Three-index conditions on a few orbitals: doublet MgAl at 3.5 Å, (5e, 8o)

The bond is stretched from 2.90 to 3.5 Å. H is the Coulomb Hamiltonian of 5 electrons in the 8 natural orbitals of a ²B₂ CASSCF/cc-pVDZ solution, with 10 inner orbitals (6 a₁, 2 b₁, 2 b₂) kept full. This finite model is defined by its integrals in double precision, and its lower bounds say nothing about the continuum.

Orbitals (C2v labels; main atomic weights):
1 (a₁): Al 3sσ
2 (a₁): σ on Mg; Mg 3s 85%
3 (b₂): Al 3pπ
4 (a₁): σ; Al 3p 54%, Mg 3p 38%
5 (b₁): π; Al 3p 50%, Mg 3p 44%
6 (b₂): Mg 3pπ
7 (b₁): π*; Mg 3p 51%, Al 3p 45%
8 (a₁): σ*; Mg 3p 50%, Al 3p 31%, non-valence 15%

The determinant Φ with occupations |22100000⟩ and unpaired spins up lies at −441.4776 hartree. E is H's lowest doublet eigenvalue, in millihartree (mEh) from there, and −E will be called the correlation energy. On which orbitals must T1 and T2′ be imposed to mend the DQG lower bound?

Energy bounds are rounded outwards (lower ones down, upper ones up). The gaps and percentages that follow come from the printed numbers.

⟨H⟩ is linear in the one- and two-electron density matrices (the moments), so its minimum under conditions that every state obeys is a lower bound, here certified in interval arithmetic. The minimizing moments are called the optimum. With annihilators a, occupations n = a†a and their total N, ⟨B†B⟩ ≥ 0 for any linear combination B of monomials aa (D), a†a† (Q) or a†a (G). For aaa (T1) or a†aa (T2), the three-electron terms cancel in ⟨B†B + BB†⟩ ≥ 0. T2′ is ⟨B†B + CC†⟩ ≥ 0, where C is of type a†aa and B adds single annihilators to it. With S_z = S = 1/2, the sum rules are ⟨X(N↑ − 3)⟩ = ⟨X(N↓ − 2)⟩ = ⟨XS₊⟩ = 0 for X = 1 or a†a.

Full CI (252 ²B₂ functions) gives a state Ψ with the leading weights |22100000⟩ 0.879, |20120000⟩ 0.022, |20100200⟩ 0.016, |20102000⟩ 0.0081, |02101010⟩ 0.0075, |20101010⟩ 0.0075 and occupations 1.917, 1.845, 0.998, 0.075, 0.049, 0.043, 0.042, 0.031. Ψ proves E ≤ −57.364 and is numerically exact, so a lower bound's gap to that is its own slack. DQG gives E ≥ −65.04 in 0.6 s, a gap of 7.676 mEh, or 13% of the correlation energy.

Restricted to k orbitals, T1 and T2′ are matrices with one row for each operator, or C(2k,3) + 2k C(2k,2) + 2k rows. The DQG optimum, with (uncertified) occupations 1.902, 1.819, 0.947, 0.124, 0.064, 0.057, 0.047, 0.040, violates them by over 10⁻⁵ on 4 of the 28 pairs, 28 of the 56 triples and 65 of the 70 quadruples of orbitals. An eigenvalue is the least value of a condition's mean square over B with coefficients of norm 1. Each line below adds the conditions on one of the most violated sets to DQG, or on all sets of a size at once, as separate matrices.
orbitals | rows | lowest eigenvalue | E ≥ | DQG gap closed
{3,6} | 32 | −0.011 | −64.91 | 1.7%
{1,2} | 32 | −0.0045 | −65.02 | 0.3%
{3,4,6} | 116 | −0.011 | −64.90 | 1.8%
{2,3,6} | 116 | −0.011 | −64.89 | 2.0%
{3,6,7} | 116 | −0.011 | −64.91 | 1.7%
{2,3,6,8} | 288 | −0.013 | −64.71 | 4.3%
{1,2,4,8} | 288 | −0.013 | −64.07 | 13%
{1,3,4,6} | 288 | −0.013 | −64.81 | 3.0%
{1,3,5,7} | 288 | −0.013 | −64.92 | 1.6%
all pairs | 896 | – | −64.83 | 2.7%
all triples | 6496 | – | −64.53 | 6.6%

Now grow the best of those quadruples, 1 [Al 3sσ], 2 [σ on Mg], 4 [σ] and 8 [σ*], by adding each time the orbital that exposes the lowest eigenvalue. The DQG optimum violates T1 on the set. Take B₁ = a₈↑a₄↓a₄↑ and B₂ = a₄↓a₂↑a₁↑ (braces are anticommutators).
rounded mean of | Ψ | DQG
{B₁†, B₁} = n₄↑n₄↓n₈↑ + (1−n₄↑)(1−n₄↓)(1−n₈↑) = 1 − n₄↑ − n₄↓ − n₈↑ + n₄↑n₄↓ + n₄↑n₈↑ + n₄↓n₈↑ | 0.9440 | 0.9063
{B₂†, B₂} = n₁↑n₂↑n₄↓ + (1−n₁↑)(1−n₂↑)(1−n₄↓) | 0.0042 | 0.0012
{B₁†, B₂} = −[n₄↓ + (1−n₄↓)]a†₄↑a†₈↑a₂↑a₁↑ = −a†₄↑a†₈↑a₂↑a₁↑ | −0.0218 | −0.0371
In the last column the cross term's size exceeds the Cauchy–Schwarz limit √(0.9063×0.0012) = 0.0330. For B = B₁ + 20B₂, ⟨B†B + BB†⟩ = 0.9063 + 400×0.0012 − 40×0.0371 = −0.0977, against 1.7520 in Ψ.
The DQG optimum violates T2′ on the set. For B = a†₁↓a₂↑a₁↑, {B†, B} = n₁↑(1−n₁↓)n₂↑ + (1−n₁↑)n₁↓(1−n₂↑) = n₁↓ − n₁↑n₁↓ + n₁↑n₂↑ − n₁↓n₂↑ has the mean 0.006 in Ψ, but −0.004 in that optimum. With 288 rows on {1,2,4,8} (0.8 s), E ≥ −64.07: 13% of the DQG gap is closed.

Adding orbital 3, 5, 6 or 7 would expose an eigenvalue of −0.011, −0.0057, −0.0052 or −0.0019, so 3 [Al 3pπ] is next. The previous optimum violates T2′ on the enlarged set. Take B₁ = a†₁↑a₈↑a₃↓, B₂ = a†₂↑a₃↑a₁↓ and B₃ = a†₁↑a₃↑a₁↓, with {B₁†, B₂} = 0.
rounded mean of | Ψ | optimum
{B₁†, B₁} = (1−n₁↑)n₃↓n₈↑ + n₁↑(1−n₃↓)(1−n₈↑) = n₁↑ − n₁↑n₃↓ − n₁↑n₈↑ + n₃↓n₈↑ | 0.9486 | 0.9498
{B₂†, B₂} = n₁↓(1−n₂↑)n₃↑ + (1−n₁↓)n₂↑(1−n₃↑) | 0.0687 | 0.0504
{B₃†, B₃} = (1−n₁↑)n₁↓n₃↑ + n₁↑(1−n₁↓)(1−n₃↑) | 0.0118 | 0.0072
{B₁†, B₃} = [(1−n₁↑) + n₁↑]a†₃↓a†₈↑a₃↑a₁↓ = a†₃↓a†₈↑a₃↑a₁↓ | 0.0546 | 0.0787
{B₂†, B₃} = −[n₁↓n₃↑ − (1−n₁↓)(1−n₃↑)]a†₁↑a₂↑ = (1 − n₁↓ − n₃↑)a†₁↑a₂↑ | 0.0095 | 0.0137
For B = B₁ + 2B₂ − 9B₃, the last column gives ⟨B†B + BB†⟩ = 0.9498 + 4×0.0504 + 81×0.0072 − 18×0.0787 − 36×0.0137 = −0.1752, against 0.8544 in Ψ. With 580 rows on {1,2,3,4,8} (1.1 s), E ≥ −63.27: 23% of the DQG gap is closed.

Adding orbital 5, 6 or 7 would expose an eigenvalue of −0.0035, −0.019 or −0.0022, so 6 [Mg 3pπ] is next. The previous optimum violates T2′ on the enlarged set. For B = a†₆↓a₆↑a₃↑, {B†, B} = n₃↑n₆↑(1−n₆↓) + (1−n₃↑)(1−n₆↑)n₆↓ = n₆↓ + n₃↑n₆↑ − n₃↑n₆↓ − n₆↑n₆↓ has the mean 0.002 in Ψ, but −0.008 in that optimum. With 1,024 rows on {1,2,3,4,6,8} (2.5 s), E ≥ −60.38: 61% of the DQG gap is closed.

Adding orbital 5 or 7 would expose an eigenvalue of −0.0034 or −0.0021, so 5 [π] is next. The previous optimum violates T2′ on the enlarged set. Take B₁ = a†₅↓a₆↑a₃↑, B₂ = a†₆↓a₅↑a₃↑ and B₃ = a†₆↓a₆↑a₅↑.
rounded mean of | Ψ | optimum
{B₁†, B₁} = n₃↑(1−n₅↓)n₆↑ + (1−n₃↑)n₅↓(1−n₆↑) = n₅↓ − n₃↑n₅↓ + n₃↑n₆↑ − n₅↓n₆↑ | 0.02005 | 0.02911
{B₂†, B₂} = n₃↑n₅↑(1−n₆↓) + (1−n₃↑)(1−n₅↑)n₆↓ | 0.02456 | 0.01108
{B₃†, B₃} = n₅↑n₆↑(1−n₆↓) + (1−n₅↑)(1−n₆↑)n₆↓ | 0.00038 | 0.00016
{B₁†, B₂} = −[n₃↑ + (1−n₃↑)]a†₆↑a†₆↓a₅↓a₅↑ = −a†₆↑a†₆↓a₅↓a₅↑ | −0.01263 | −0.01226
{B₁†, B₃} = −[n₆↑ + (1−n₆↑)]a†₃↑a†₆↓a₅↓a₅↑ = −a†₃↑a†₆↓a₅↓a₅↑ | −0.00016 | 0.00252
{B₂†, B₃} = −[n₅↑(1−n₆↓) − (1−n₅↑)n₆↓]a†₃↑a₆↑ = −(n₅↑ − n₆↓)a†₃↑a₆↑ | 0.00031 | −0.00005
For B = B₁ + B₂ − 5B₃, the last column gives ⟨B†B + BB†⟩ = 0.02911 + 0.01108 + 25×0.00016 − 2×0.01226 − 10×0.00252 + 10×0.00005 = −0.00503, against 0.02735 in Ψ. With 1,652 rows on {1,2,3,4,5,6,8} (3.5 s), E ≥ −60.13: 64% of the DQG gap is closed.

Orbital 7 [π*] comes last. The previous optimum violates T1 on the enlarged set. Take B₁ = a₅↓a₃↑a₁↑ and B₂ = a₇↓a₃↑a₁↑.
rounded mean of | Ψ | optimum
{B₁†, B₁} = n₁↑n₃↑n₅↓ + (1−n₁↑)(1−n₃↑)(1−n₅↓) = 1 − n₁↑ − n₃↑ − n₅↓ + n₁↑n₃↑ + n₁↑n₅↓ + n₃↑n₅↓ | 0.0140 | 0.0134
{B₂†, B₂} = n₁↑n₃↑n₇↓ + (1−n₁↑)(1−n₃↑)(1−n₇↓) | 0.0099 | 0.0083
{B₁†, B₂} = [n₁↑n₃↑ − (1−n₁↑)(1−n₃↑)]a†₅↓a₇↓ = −(1 − n₁↑ − n₃↑)a†₅↓a₇↓ | 0.0089 | 0.0121
In the last column the cross term's size exceeds the Cauchy–Schwarz limit √(0.0134×0.0083) = 0.0105. For B = B₁ − B₂, ⟨B†B + BB†⟩ = 0.0134 + 0.0083 − 2×0.0121 = −0.0025, against 0.0061 in Ψ.
The previous optimum violates T2′ on the enlarged set. Take B₁ = a†₅↓a₇↑a₂↑ and B₂ = a†₇↓a₇↑a₂↑.
rounded mean of | Ψ | optimum
{B₁†, B₁} = n₂↑(1−n₅↓)n₇↑ + (1−n₂↑)n₅↓(1−n₇↑) = n₅↓ − n₂↑n₅↓ + n₂↑n₇↑ − n₅↓n₇↑ | 0.0131 | 0.0083
{B₂†, B₂} = n₂↑n₇↑(1−n₇↓) + (1−n₂↑)(1−n₇↑)n₇↓ | 0.0101 | 0.0076
{B₁†, B₂} = −[n₂↑n₇↑ − (1−n₂↑)(1−n₇↑)]a†₇↓a₅↓ = (1 − n₂↑ − n₇↑)a†₇↓a₅↓ | 0.0099 | 0.0112
In the last column the cross term's size exceeds the Cauchy–Schwarz limit √(0.0083×0.0076) = 0.0079. For B = B₁ − B₂, ⟨B†B + BB†⟩ = 0.0083 + 0.0076 − 2×0.0112 = −0.0065, against 0.0034 in Ψ. With 2,496 rows on {1,2,3,4,5,6,7,8} (7.2 s), E ≥ −57.567: 97% of the DQG gap is closed, and 0.203 mEh (0.35% of the correlation energy) is left.

Leaving one orbital out loses part of the full gain, from DQG to T1 and T2′ on all orbitals:
orbital | occupation in Ψ | E ≥ | share of the full gain lost
1 [Al 3sσ] | 1.917 | −62.89 | 71%
2 [σ on Mg] | 1.845 | −62.97 | 72%
3 [Al 3pπ] | 0.998 | −60.92 | 45%
4 [σ] | 0.075 | −62.17 | 62%
5 [π] | 0.049 | −60.12 | 34%
6 [Mg 3pπ] | 0.043 | −61.21 | 49%
7 [π*] | 0.042 | −60.13 | 34%
8 [σ*] | 0.031 | −61.99 | 59%

So 6 of the 8 orbitals, with 41% of the rows, bring 62% of what all 8 gain.